The anatomy of a DQG certificate for cytosine (C₄H₅N₃O), (12e, 11o)

The model geometry is planar Cs, with these bond lengths in Å: C1–N1 1.35; C1–C2 1.43; C1–N3 1.31; C2–C3 1.36; C3–N2 1.34; C4–N2 1.43; C4–O 1.21; C4–N3 1.35; N1–H1 1.00; N1–H2 1.00; C2–H3 1.08; C3–H4 1.08; N2–H5 1.01. Angles: C2–C1–N1 120°, N3–C1–N1 117°, C3–C2–C1 116°, C4–N3–C1 122°, O–C4–N3 126°, H1–N1–C1 122°, H2–N1–C1 118°, H3–C2–C1 121°, H4–C3–C2 123°, H5–N2–C3 121°. Dihedral: C2–C1–N1–H1 0°. H is the Coulomb Hamiltonian of 12 electrons in the 11 natural orbitals of a ¹A′ CASSCF/6-31G solution, with 23 inner orbitals (22 a′, 1 a″) kept full. This finite model is defined by its integrals in double precision, and its lower bounds say nothing about the continuum.

Orbitals (Cs labels; main atomic weights):
1 (a″): π(C3–N2, C4–N2); N2 2p 65%, C4 2p 17%
2 (a′): σ(C1–C2); C2 2p 38%, C1 2p 35%
3 (a′): σ(N2–H5); N2 2p 49%, H5 1s 36%
4 (a″): π(C–O, C–N); O 2p 30%, N3 2p 23%, C4 2p 23%
5 (a″): π(C–C, C–N); C2 2p 38%, C1 2p 20%, C3 2p 14%
6 (a″): mixed π; O 2p 31%, N3 2p 28%, C2 2p 20%
7 (a″): π*(C2–C3, C4–N3); C3 2p 35%, C2 2p 20%, N3 2p 16%
8 (a″): π*(C4–N2, C4–O); C4 2p 31%, C1 2p 22%, O 2p 19%
9 (a″): π*(C–C, C–N); C1 2p 30%, C2 2p 21%, N3 2p 18%
10 (a′): σ*(N2–H5); H5 1s 60%, N2 2p 24%
11 (a′): σ*(C1–C2); C2 2p 30%, C1 2p 25%, C1 2s 21%

The determinant Φ with occupations |22222200000⟩ lies at −392.4285 hartree. E is H's lowest singlet eigenvalue, in millihartree (mEh) from there, and −E will be called the correlation energy. Which spin and symmetry blocks of the D, Q and G conditions carry the lower bound, and which squares hold its slack?

Energy bounds are rounded outwards (lower ones down, upper ones up). The gaps and percentages that follow come from the printed numbers, except the channels' shares in Φ and Ψ, which are rounded to add up to 100%.

⟨H⟩ is linear in the one- and two-electron density matrices (the moments), so its minimum under conditions that every state obeys is a lower bound, here certified in interval arithmetic. The minimizing moments are called the optimum. With annihilators a, occupations n = a†a and their total N, ⟨B†B⟩ ≥ 0 for any linear combination B of monomials aa (D), a†a† (Q) or a†a (G). The moments are spin-invariant, and obey the sum rules ⟨X(N − 12)⟩ = ⟨XS_z⟩ = 0 for X = 1 or a†a. So the 12 electrons form 21 singlet and 45 triplet pairs, and the 10 holes 15 and 30. The singlet operators are P(p,q) = (a_p↑a_q↓ + a_q↑a_p↓)/√2, P(p,p) = a_p↑a_p↓ and C(p,q) = (a†_p↑a_q↑ + a†_p↓a_q↓)/√2, and the triplets are represented by R(p,q) = a_p↑a_q↑ and M(p,q) = a†_p↑a_q↓. Each condition thus splits into a singlet and a triplet channel, which are matrices with a row for each operator.

Full CI (30,632 ¹A′ functions) gives a state Ψ with the leading weights |22222200000⟩ 0.891, |22221110100⟩ 0.012, |22222020000⟩ 0.011, |22212111000⟩ 0.0085, |22022200020⟩ 0.0072, |20222200002⟩ 0.0049 and occupations 1.987, 1.983, 1.981, 1.954, 1.949, 1.921, 0.081, 0.066, 0.043, 0.019, 0.017. Ψ proves E ≤ −125.1 and is numerically exact, so a lower bound's gap to that is its own slack. DQG gives E ≥ −147.8 in 3.1 s, a gap of 22.7 mEh, or 18% of the correlation energy.

The multipliers found write H − L = Σ w B†B, with L the bound and w ≥ 0 in mEh, up to the sum rules and the spin average. So in Φ the squares add up to −L = 147.8 mEh. These are the largest, with the leading terms of each normalized B (all such details are uncertified).
block | terms of B that annihilate Φ | its other terms | w | ⟨B†B⟩ in Φ | product
G singlet A′ | 0.90 C(2,11) + 0.16 C(7,9) + 0.15 C(5,9) + … | 0.09 C(11,2) + 0.07 C(5,5) + 0.07 C(9,5) − 0.05 C(4,4) − 0.05 C(8,5) + … | 1159 | 0.019 | 22.0
G singlet A′ | 0.88 C(3,10) − 0.22 C(11,11) + … | −0.21 C(2,2) + 0.10 C(4,4) + 0.08 C(10,3) + 0.08 C(3,3) + 0.06 C(6,6) + … | 1097 | 0.011 | 12.1
D singlet A′ | 0.65 P(8,8) − 0.51 P(7,8) + 0.29 P(8,9) + … | 0.10 P(6,6) + 0.09 P(4,4) + 0.08 P(4,6) − 0.06 P(5,6) − 0.04 P(4,5) + … | 336 | 0.034 | 11.4
G singlet A′ | 0.48 C(10,10) − 0.35 C(11,11) − 0.30 C(3,10) + … | 0.46 C(3,3) − 0.34 C(2,2) − 0.15 C(5,5) + 0.14 C(1,1) − 0.09 C(6,6) + … | 1873 | 0.0057 | 10.7
That is 38% of the sum.

In Ψ they add up to the gap, and the bound would be exact if every B annihilated Ψ. These are the largest there.
block | terms of B that annihilate Φ | its other terms | w | ⟨B†B⟩ in Ψ | product
G singlet A′ | 0.48 C(10,10) − 0.35 C(11,11) − 0.30 C(3,10) + … | 0.46 C(3,3) − 0.34 C(2,2) − 0.15 C(5,5) + 0.14 C(1,1) − 0.09 C(6,6) + … | 1873 | 0.00093 | 1.74
G singlet A′ | 0.33 C(10,10) + 0.30 C(3,10) + 0.28 C(11,11) + … | 0.31 C(3,3) + 0.27 C(2,2) − 0.26 C(4,4) − 0.20 C(6,6) − 0.09 C(1,1) + … | 794 | 0.0020 | 1.59
G singlet A′ | 0.90 C(2,11) + 0.16 C(7,9) + 0.15 C(5,9) + … | 0.09 C(11,2) + 0.07 C(5,5) + 0.07 C(9,5) − 0.05 C(4,4) − 0.05 C(8,5) + … | 1159 | 0.00082 | 0.950
G singlet A′ | 0.34 C(6,7) − 0.31 C(8,9) − 0.30 C(7,9) + … | 0.18 C(3,3) − 0.15 C(1,1) + 0.06 C(7,6) − 0.06 C(5,5) + 0.05 C(2,2) + … | 356 | 0.0022 | 0.783
That is 22% of the sum.

Each channel's share of those two sums, over all its squares before rounding, and the bound without it:
channel | rows | in Φ | in Ψ | E ≥ without it | factor on the gap
D singlet | 66 | 15% | 9% | −151.7 | ×1.17
D triplet | 55 | < 1% | 2% | −148.1 | ×1.01
Q singlet | 66 | 17% | 11% | −160.0 | ×1.54
Q triplet | 55 | < 1% | 6% | −149.8 | ×1.09
G singlet | 121 | 46% | 50% | −1526 | ×61.7
G triplet | 121 | 22% | 22% | −167.2 | ×1.85

Without the G singlet, the optimum violates G, for example on orbitals 2 [σ(C1–C2)] and 3 [σ(N2–H5)]. For B = a†₃↑a₂↑, B†B = n₂↑(1−n₃↑) = n₂↑ − n₂↑n₃↑ has the mean 0.009 in Ψ, but −0.128 in that optimum.

Without the G triplet, the optimum violates G, for example on orbitals 2 [σ(C1–C2)] and 11 [σ*(C1–C2)]. Take B₁ = a†₁₁↑a₁₁↓ and B₂ = a†₂↑a₂↓.
rounded mean of | Ψ | optimum
B₁†B₁ = (1−n₁₁↑)n₁₁↓ = n₁₁↓ − n₁₁↑n₁₁↓ | 0.003 | −0.001
B₂†B₂ = (1−n₂↑)n₂↓ = n₂↓ − n₂↑n₂↓ | 0.003 | −0.002
B₁†B₂ = a†₁₁↓a₁₁↑a†₂↑a₂↓ = a†₂↑a†₁₁↓a₁₁↑a₂↓ | −0.002 | −0.007
The last column's −0.002 for B₂ is already impossible, and the cross term makes it worse. For B = B₁ + B₂, ⟨B†B⟩ = −0.001 − 0.002 − 2×0.007 = −0.017, against 0.002 in Ψ.

Without the Q singlet, the optimum violates Q, for example on orbitals 1 [π(C3–N2, C4–N2)], 4 [π(C–O, C–N)] and 8 [π*(C4–N2, C4–O)]. Take B₁ = a†₈↑a†₈↓, B₂ = a†₄↑a†₄↓ and B₃ = a†₁↑a†₁↓.
rounded mean of | Ψ | optimum
B₁†B₁ = (1−n₈↑)(1−n₈↓) = 1 − n₈↑ − n₈↓ + n₈↑n₈↓ | 0.952 | 0.939
B₂†B₂ = (1−n₄↑)(1−n₄↓) = 1 − n₄↑ − n₄↓ + n₄↑n₄↓ | 0.009 | 0.022
B₃†B₃ = (1−n₁↑)(1−n₁↓) = 1 − n₁↑ − n₁↓ + n₁↑n₁↓ | 0.003 | 0.001
B₁†B₂ = a₈↓a₈↑a†₄↑a†₄↓ = a†₄↑a†₄↓a₈↓a₈↑ | −0.069 | −0.085
B₁†B₃ = a₈↓a₈↑a†₁↑a†₁↓ = a†₁↑a†₁↓a₈↓a₈↑ | −0.032 | −0.064
B₂†B₃ = a₄↓a₄↑a†₁↑a†₁↓ = a†₁↑a†₁↓a₄↓a₄↑ | 0.003 | −0.008
For B = B₁ + 3B₂ + 6B₃, the last column gives ⟨B†B⟩ = 0.939 + 9×0.022 + 36×0.001 − 6×0.085 − 12×0.064 − 36×0.008 = −0.393, against 0.451 in Ψ.

Without the D singlet, the optimum violates D, for example on orbitals 6 [mixed π], 7 [π*(C2–C3, C4–N3)] and 11 [σ*(C1–C2)]. Take B₁ = a₆↓a₆↑, B₂ = a₇↓a₇↑ and B₃ = a₁₁↓a₁₁↑.
rounded mean of | Ψ | optimum
B₁†B₁ = n₆↑n₆↓ | 0.941 | 0.937
B₂†B₂ = n₇↑n₇↓ | 0.022 | 0.023
B₃†B₃ = n₁₁↑n₁₁↓ | 0.006 | 0.007
B₁†B₂ = a†₆↑a†₆↓a₇↓a₇↑ | −0.106 | −0.118
B₁†B₃ = a†₆↑a†₆↓a₁₁↓a₁₁↑ | −0.002 | −0.032
B₂†B₃ = a†₇↑a†₇↓a₁₁↓a₁₁↑ | 0.001 | −0.010
For B = B₁ + 5B₂ + 5B₃, the last column gives ⟨B†B⟩ = 0.937 + 25×0.023 + 25×0.007 − 10×0.118 − 10×0.032 − 50×0.010 = −0.313, against 0.611 in Ψ.

Without the Q triplet, the optimum violates Q, for example on orbitals 1 [π(C3–N2, C4–N2)], 7 [π*(C2–C3, C4–N3)] and 8 [π*(C4–N2, C4–O)]. Take B₁ = a†₁↑a†₈↑ and B₂ = a†₁↑a†₇↑.
rounded mean of | Ψ | optimum
B₁†B₁ = (1−n₁↑)(1−n₈↑) = 1 − n₁↑ − n₈↑ + n₁↑n₈↑ | 0.0032 | 0.0027
B₂†B₂ = (1−n₁↑)(1−n₇↑) = 1 − n₁↑ − n₇↑ + n₁↑n₇↑ | 0.0039 | 0.0016
B₁†B₂ = −(1 − n₁↑)a†₇↑a₈↑ | −0.0011 | −0.0032
In the last column the cross term's size exceeds the Cauchy–Schwarz limit √(0.0027×0.0016) = 0.0021. For B = B₁ + B₂, ⟨B†B⟩ = 0.0027 + 0.0016 − 2×0.0032 = −0.0021, against 0.0049 in Ψ.

Dropping a single symmetry block of G gives these lower bounds, and factors on the gap.
symmetry | rows | singlet | triplet
A′ | 65 | −1524 (×61.6) | −167.2 (×1.85)
A″ | 56 | −150.8 (×1.13) | −147.8 (×1.00)